Shooting with a truncated series for a quadratic-plus-quartic potential in two dimensions

(a) A particle in two dimensions has H = −∇² + V with V = r⁴/2 + r² (ħ²/2m = 1). E₀ is its lowest energy with angular momentum ℓ = 3. Enclose E₀ with a few terms of a Taylor series.
(b) As in (a), with V = 2r⁴ + r².
(c) As in (a), with V = 9r⁴ + r².

Bounds are rounded outwards (lower ones down, upper ones up). Gaps and percentages come from the rounded numbers as printed.

(a) Writing ψ = r³e^(3iθ)f(r) makes f a radial function in 8 dimensions, with ∇²f = f″ + 7f′/r and weight r⁷.

Solve (H − E)Pφ = 0 by a series P = Σcₙrⁿ with c₀ = 1, and cut it off, leaving (H − E)Pφ = Rφ. If P > 0 and R ≥ 0, Barta's inequality gives E₀ ≥ E. If R ≤ 0 up to a first zero of P, then Pφ cut off there is a trial state, and E₀ ≤ E.

With E = 12 and φ = e^(−5r²/4), n(n + 6)cₙ = (5n − 2)cₙ₋₂ − (21/4)cₙ₋₄ + (1/2)cₙ₋₆. So c₂ = 8/16 = 1/2 and c₄ = (9 − 21/4)/40 = 3/32. Stopping there,
  P = 3r⁴/32 + r²/2 + 1 > 0
  R = 3r⁸/64 − 31r⁶/128 + r⁴/2 = (3/64)r⁴(r² − 31/12)² + 575r⁴/3072 ≥ 0
so E₀ ≥ 12.

With E = 38/3 and φ = e^(−r²), n(n + 6)cₙ = (4n − 14/3)cₙ₋₂ − 3cₙ₋₄ + (1/2)cₙ₋₆. So c₂ = (10/3)/16 = 5/24, c₄ = (85/36 − 3)/40 = −23/1440 and c₆ = (−667/2160 − 5/8 + 1/2)/72 = −937/155520. Stopping there,
  P(3) = 1 + 15/8 − 207/160 − 2811/640 < 0
  −R = 937r¹⁰/311040 − 523r⁸/51840 + 2939r⁶/233280 = (937/311040)r⁶(r² − 2)² + 61r⁸/31104 + 2r⁶/3645 ≥ 0 up to r = 3
so E₀ ≤ 38/3 < 12.67.

So 12.00 ≤ E₀ ≤ 12.67, a gap of 5.4% of the height above the bottom of the well. Numerically (uncertified) E₀ ≈ 12.435. On the same scale the lower bound misses it by 3.5%, and the upper by 1.9%.

(b) With E = 16 and φ = e^(−7r²/4), n(n + 6)cₙ = (7n − 2)cₙ₋₂ − (45/4)cₙ₋₄ + 2cₙ₋₆. So c₂ = 12/16 = 3/4 and c₄ = (39/2 − 45/4)/40 = 33/160. Stopping there,
  P = 33r⁴/160 + 3r²/4 + 1 > 0
  R = 33r⁸/80 − 105r⁶/128 + 29r⁴/16 = (33/80)r⁴(r² − 175/176)² + 63289r⁴/45056 ≥ 0
so E₀ ≥ 16.

With E = 18 and φ = e^(−3r²/2), n(n + 6)cₙ = (6n − 6)cₙ₋₂ − 8cₙ₋₄ + 2cₙ₋₆. So c₂ = 6/16 = 3/8, c₄ = (27/4 − 8)/40 = −1/32 and c₆ = (−15/16 − 3 + 2)/72 = −31/1152. Stopping there,
  P(3) = 1 + 27/8 − 81/32 − 2511/128 < 0
  −R = 31r¹⁰/576 − 11r⁸/72 + 25r⁶/192 = (31/576)r⁶(r² − 44/31)² + 389r⁶/17856 ≥ 0 up to r = 3
so E₀ ≤ 18.

So 16.00 ≤ E₀ ≤ 18.00, a gap of 11% of the height above the bottom of the well. Numerically (uncertified) E₀ ≈ 17.642. On the same scale the lower bound misses it by 9.3%, and the upper by 2.0%.

(c) With E = 26 and φ = e^(−11r²/4), n(n + 6)cₙ = (11n − 4)cₙ₋₂ − (117/4)cₙ₋₄ + 9cₙ₋₆. So c₂ = 18/16 = 9/8 and c₄ = (45 − 117/4)/40 = 63/160. Stopping there,
  P = 63r⁴/160 + 9r²/8 + 1 > 0
  R = 567r⁸/160 − 891r⁶/640 + 81r⁴/160 = (567/160)r⁴(r² − 11/56)² + 26487r⁴/71680 ≥ 0
so E₀ ≥ 26.

With E = 29 and φ = e^(−2r²), n(n + 6)cₙ = (8n − 13)cₙ₋₂ − 15cₙ₋₄ + 9cₙ₋₆. So c₂ = 3/16 and c₄ = (57/16 − 15)/40 = −183/640. Stopping there,
  P(2) = 1 + 3/4 − 183/40 < 0
  −R = 1647r⁸/640 − 765r⁶/128 + 489r⁴/128 = (1647/640)r⁴(r² − 425/366)² + 10941r⁴/31232 ≥ 0 up to r = 2
so E₀ ≤ 29.

With E = 28 and φ = e^(−11r²/4), n(n + 6)cₙ = (11n − 6)cₙ₋₂ − (117/4)cₙ₋₄ + 9cₙ₋₆. So c₂ = 16/16 = 1, c₄ = (38 − 117/4)/40 = 7/32, c₆ = (105/8 − 117/4 + 9)/72 = −19/192 and c₈ = (−779/96 − 819/128 + 9)/112 = −2117/43008. Stopping there,
  P(2) = 1 + 4 + 7/2 − 19/3 − 2117/168 < 0
  −R = 6351r¹²/14336 − 31491r¹⁰/57344 + 43r⁸/168 = (6351/14336)r⁸(r² − 2/3)² + 2381r¹⁰/57344 + 635r⁸/10752 ≥ 0 up to r = 2
so E₀ ≤ 28.

So 26.00 ≤ E₀ ≤ 28.00, a gap of 7.2% of the height above the bottom of the well. Numerically (uncertified) E₀ ≈ 27.612. On the same scale the lower bound misses it by 5.8%, and the upper bounds 29.00 and 28.00 by 5.0% and 1.4%.